Anticommutation bounds for the XYZ model on a 7-site fragment of the face-centred cubic lattice

With Pauli matrices X, Y, Z on 7 sites, H is the sum of
XᵢXⱼ + 2YᵢYⱼ + 3ZᵢZⱼ on i–j = 1–2, 1–3, 1–4, 2–4, 2–7, 3–4, 3–7, 4–5, 4–6, 4–7
Bound its lowest eigenvalue E₀.

Bounds, including those on the stars' eigenvalues, are rounded outwards (lower ones down, upper ones up). Percentages come from the printed bounds.

The 30 terms alone give E₀ ≥ −10×1 − 10×2 − 10×3 = −60. If strings P anticommute in pairs, (Σ cP)² = Σ c². Split H into such groups, and add up their minima:
  X₁X₂ + 3Z₂Z₄ + 2Y₂Y₇ ≥ −√14
  2Y₁Y₂ + 3Z₁Z₃ + X₁X₄ ≥ −√14
  3Z₁Z₂ + 2Y₁Y₄ + X₂X₄ ≥ −√14
  X₁X₃ + 3Z₁Z₄ + 2Y₃Y₄ ≥ −√14
  2Y₁Y₃ + X₃X₄ + 3Z₃Z₇ ≥ −√14
  2Y₂Y₄ + 3Z₄Z₅ + X₄X₆ ≥ −√14
  X₂X₇ + 2Y₃Y₇ + 3Z₄Z₇ ≥ −√14
  3Z₂Z₇ + X₃X₇ + 2Y₄Y₇ ≥ −√14
  3Z₃Z₄ + X₄X₅ + 2Y₄Y₆ ≥ −√14
  2Y₄Y₅ + 3Z₄Z₆ + X₄X₇ ≥ −√14
So E₀ ≥ −10×√14 ≥ −37.417.

Or split H into stars, each with half of each of one site's bonds. Their lowest eigenvalues are at least −5.606 for {1,2,3,7}, −9.885 for {4} and −3 for {5,6}, so E₀ ≥ −38.309.

From above, take a stabilizer state with Z₁Z₂ = Z₁Z₃ = Z₁Z₄ = Z₂Z₇ = Z₄Z₅ = Z₄Z₆ = −1. Then Z₃Z₇ = Z₁Z₂·Z₁Z₃·Z₂Z₇ = −1, Z₄Z₇ = Z₁Z₂·Z₁Z₄·Z₂Z₇ = −1, Z₂Z₄ = Z₁Z₂·Z₁Z₄ = +1 (frustrated) and Z₃Z₄ = Z₁Z₃·Z₁Z₄ = +1 (frustrated). The other 20 terms average 0, as each anticommutes with one of these (X₁X₂ with Z₁Z₃, Y₁Y₂ with Z₁Z₃, X₁X₃ with Z₁Z₂, Y₁Y₃ with Z₁Z₂, X₁X₄ with Z₁Z₂, Y₁Y₄ with Z₁Z₂, X₂X₄ with Z₁Z₂, Y₂Y₄ with Z₁Z₂, …). So E₀ ≤ −8×3 + 2×3 = −18.

Diagonalization certifies −24.73808 ≤ E₀ ≤ −24.73807. Relative to that upper bound, the groups are 51% off, the stars 55% and the stabilizer state 27%. A moment bound minimizes ⟨H⟩ requiring only ⟨O†O⟩ ≥ 0, for O in the span of 1 and:
  the 21 single Paulis (18 moments after symmetry): E₀ ≥ −39.001, 58% off
  the 30 terms, knowing only which anticommute (Lovász): E₀ ≥ −37.417, 51% off
  the terms, with their true products (42 moments): E₀ ≥ −25.314, 2.3% off
  + all strings on a site or bond (57 moments, 0.1 s): E₀ ≥ −25.142, 1.6% off
  + products of touching terms (147 moments, 1 s): E₀ ≥ −24.73808, <0.001% off
  + products of any two terms (249 moments, 7 s): E₀ ≥ −24.73808, <0.001% off

Uncertified means of each type of term:
term | Lovász | last relaxation | a ground state
XX | −0.267 | −0.323 | −0.323
YY | −0.535 | −0.368 | −0.368
ZZ | −0.802 | −0.471 | −0.471